Chiral Rabi model with a Kerr term: which of two sectors lies lower

A doublet (σz = ±1, σ₊ = σ₋† = |↑⟩⟨↓|) couples to untruncated oscillators a and b. In units of a's quantum,
H = a†a + b†b + 0.1σz + 0.25a†²a² + 0.8(aσ₊ + a†σ₋) + 0.8(b†σ₊ + bσ₋).
E₁ is the lowest energy among the states that H connects to |0,0,↓⟩ (no quanta in a, none in b), and E₂ the same for |0,0,↑⟩. Enclose E₂ − E₁.

Bounds, which may include a small safety margin, are rounded outwards (lower ones down, upper ones up), and pivots are rounded down. Gaps come from the printed numbers.

First sector. aσ₊ annihilates |0,0,↓⟩, and b†σ₊ and a†σ₋ alternately generate |0,0,↓⟩, |0,1,↑⟩, |1,1,↓⟩, |1,2,↑⟩, |2,2,↓⟩, …. In this chain d(n) = ⟨n|H|n⟩ and β(n) = ⟨n−1|H|n⟩², counting sites from 0.
|j,j,↓⟩: d(2j) = j + j − 0.1 + 0.25j(j−1) = 0.25j² + 1.75j − 0.1, β(2j) = 0.64j.
|j,j+1,↑⟩: d(2j+1) = j + (j+1) + 0.1 + 0.25j(j−1) = 0.25j² + 1.75j + 1.1, β(2j+1) = 0.64(j+1).
Thus d = −0.1, 1.1, 1.9, 3.1, 4.4, 5.6, 7.4, 8.6, … and β = 0, 0.64, 0.64, 1.28, 1.28, 1.92, 1.92, 2.56, ….

Second sector. bσ₋ annihilates |0,0,↑⟩, and a†σ₋ and b†σ₊ alternately generate |0,0,↑⟩, |1,0,↓⟩, |1,1,↑⟩, |2,1,↓⟩, |2,2,↑⟩, ….
|j,j,↑⟩: d(2j) = j + j + 0.1 + 0.25j(j−1) = 0.25j² + 1.75j + 0.1, β(2j) = 0.64j.
|j+1,j,↓⟩: d(2j+1) = (j+1) + j − 0.1 + 0.25j(j+1) = 0.25j² + 2.25j + 0.9, β(2j+1) = 0.64(j+1).
Thus d = 0.1, 0.9, 2.1, 3.4, 4.6, 6.4, 7.6, 9.9, … and β = 0, 0.64, 0.64, 1.28, 1.28, 1.92, 1.92, 2.56, ….

In the first sector, ψ = (50, −29, 11, −3) has Σψ² = 3471 and Σdψ² = −250 + 925.1 + 229.9 + 27.9 = 932.9, and the links subtract 2(1450√0.64 + 319√0.64 + 33√1.28) ≥ 2905, so ⟨H⟩ ≤ (932.9 − 2905)/3471 ≤ −0.568. For any weight q > 0, a link can lower the energy by at most qψ(n)² + (β/q)ψ(n−1)², by a completed square. So H ≥ diag R, with R(n) = d(n) − q(n) − β(n+1)/q(n+1) and q(0) = 0. In the second sector, q(2j) = 1.6j and q(2j+1) = 1.6(j+1) give
R(2j) = 0.25j² + 1.75j + 0.1 − 1.6j − 0.4 = 0.25j² + 0.15j − 0.3,
R(2j+1) = 0.25j² + 2.25j + 0.9 − 1.6(j+1) − 0.4 = 0.25j² + 0.65j − 1.1.
Beyond site 3, R(n) ≥ R(4) = 1 ≥ x = −0.485, so there the pivots of H − x, eliminated inwards by p(n) = d(n) − x − β(n+1)/p(n+1), are at least q(n). From q(4) = 3.2, rounding down:
p(3): 3.885 − 1.28/3.2 → 3.485
p(2): 2.585 − 1.28/3.485 → 2.217
p(1): 1.385 − 0.64/2.217 → 1.096
p(0): 0.585 − 0.64/1.096 → 0.001
All are positive, so E₂ ≥ −0.485 > −0.568 ≥ E₁.

Conversely, for E₂, ψ = (50, −36, 13, −4) has Σψ² = 3981 and Σdψ² = 250 + 1166.4 + 354.9 + 54.4 = 1825.7, and the links subtract 2(1800√0.64 + 468√0.64 + 52√1.28) ≥ 3746.4, so ⟨H⟩ ≤ (1825.7 − 3746.4)/3981 ≤ −0.482. For E₁, q(2j) = 1.6j and q(2j+1) = 1.6(j+1) give
R(2j) = 0.25j² + 1.75j − 0.1 − 1.6j − 0.4 = 0.25j² + 0.15j − 0.5,
R(2j+1) = 0.25j² + 1.75j + 1.1 − 1.6(j+1) − 0.4 = 0.25j² + 0.15j − 0.9.
Beyond site 3, R(n) ≥ R(5) = 0.4 ≥ x = −0.571, and from q(4) = 3.2:
p(3): 3.671 − 1.28/3.2 → 3.271
p(2): 2.471 − 1.28/3.271 → 2.079
p(1): 1.671 − 0.64/2.079 → 1.363
p(0): 0.471 − 0.64/1.363 → 0.001
Hence 0.083 ≤ E₂ − E₁ ≤ −0.482 + 0.571 = 0.089.

With more digits, and the two gaps' sum relative to the splitting of about 0.0858:
last site kept | E₁ | E₂ | both gaps/splitting | decided | time
1 | [−0.595, −0.499] | [−0.53, −0.39] | 2.8 | no | 6 ms
2 | [−0.571, −0.557] | [−0.486, −0.470] | 0.35 | yes | 8 ms
3 | [−0.5700, −0.5683] | [−0.4843, −0.4825] | 0.041 | yes | 7 ms
4 | [−0.569403, −0.569312] | [−0.483653, −0.483562] | 0.0021 | yes | 7 ms
5 | [−0.5693859, −0.5693806] | [−0.4836276, −0.4836235] | 1.1e-4 | yes | 8 ms
So 0.0857530 ≤ E₂ − E₁ ≤ 0.0857624 from the last row, against 0.2 without the coupling. The last row's upper states have ⟨a†a⟩ ≈ 0.0404, ⟨b†b⟩ ≈ 0.290 and ⟨σz⟩ ≈ −0.500, against ⟨a†a⟩ ≈ 0.382, ⟨b†b⟩ ≈ 0.0473 and ⟨σz⟩ ≈ 0.330 (uncertified).

With the couplings scaled by λ:
λ | E₂ − E₁
0.25 | [0.184, 0.185]
0.5 | [0.150, 0.151]
0.75 | [0.114, 0.115]
1 | [0.0857, 0.0858]
1.25 | [0.0656, 0.0657]
1.5 | [0.0542, 0.0543]
2 | [0.0543, 0.0544]